Stability against breakup of charges (−1, −1, +2, +1) of masses (2, 2, 1.5, 1)

Four point charges move in continuous three-dimensional space, with H = Σ pᵢ²/2mᵢ + Σᵢ<ⱼ qᵢqⱼ/rᵢⱼ and ħ = 1. Particles 1 to 4 have charges −1, −1, +2, +1 and masses 2, 2, 1.5, 1. E is the bottom of the spectrum, at zero total momentum, with identical particles symmetric in space. Labels such as 13 name groups of particles. Is there a bound state, and by how much?

All bounds are rounded outwards (lower ones down, upper ones up). Percentages come from the printed numbers and, except the first trial function's, are rounded down.

By the HVZ theorem the continuum starts at the lowest breakup into two fragments. A trial energy proves binding only against lower bounds on those. A fragment with no attraction counts as 0, and a pair with attraction −g/r and ν = 1/mᵢ + 1/mⱼ has −g²/(2ν). Triples are bounded below by a verified local energy (Barta) or by their pairs. Upper bounds come from Gaussians or from their own breakups. Rounded outwards:
13, 23: g = 2, ν = 7/6, energy [−1.714286, −1.714285]
14, 24: g = 1, ν = 1.5, energy [−0.333334, −0.333333]
123: [−2.550440, −2.546132], at least 48% below its pair 13
124: [−0.354408, −0.352686], at least 5.8% below its pair 14
134, 234: [−1.716520, −1.714285], not shown to be below its pair 13

The breakups, up to symmetry, are:
fragments | their charges | energy
123 + 4 | 0, +1 | [−2.550440, −2.546132]
13 + 24 | +1, 0 | [−2.047620, −2.047618]
134 + 2 | +2, −1 | [−1.716520, −1.714285]
124 + 3 | −1, +2 | [−0.354408, −0.352686]
12 + 34 | −2, +3 | 0
The lowest is 123 + 4.

A first trial function is exp(−Σ aᵢⱼrᵢⱼ²), with a₁₃ = a₂₃ = 0.56, a₁₄ = a₂₄ = 8.5×10⁻⁴ and the rest zero. Its kinetic energy is (3/2)Σaν ≈ (3/2)(2 × 0.56 × 7/6 + 2 × 8.5×10⁻⁴ × 1.5) ≈ 1.964. Each ⟨1/r⟩ is √(8/(πΩ)), where Ω is the pair's resistance in a network of conductances aᵢⱼ: Ω₁₂ = 3.566, Ω₁₃ = Ω₂₃ = 1.784, Ω₁₄ = Ω₂₄ = 589.1, Ω₃₄ = 589.1. The potential energy is 0.8450 − 4 × 1.195 − 2 × 0.06575 + 2 × 0.06575 ≈ −3.935. The total, about −1.971, is 23% short of −2.550440.

Sums of such Gaussians, symmetrized and with every aᵢⱼ locally optimized as a random search adds terms, under a growing cap on their widths, give in ball arithmetic the upper bounds U. Margins are relative, and rounded down.
Gaussians | U | margin below −2.550440 | below −2.546132 (no proof) | seconds
1 | −2.2483 | −11.9% | −11.7% | 0.09
3 | −2.5112 | −1.54% | −1.38% | 0.3
8 | −2.5419 | −0.335% | −0.167% | 0.8
20 | −2.545738 | −0.185% | −0.0155% | 1.7
60 | −2.546023 | −0.174% | −0.00429% | 3.5
200 | −2.546096 | −0.171% | −0.00142% | 14

The best U stays 3.6×10⁻⁵ above the fragments' upper bound, with ⟨r₁₄⟩ = 190 in the last trial state. So no binding is found, though these bounds don't exclude it. A separate splitting of H into triples gives E ≥ −2.5953, so the binding energy is at most 0.0492.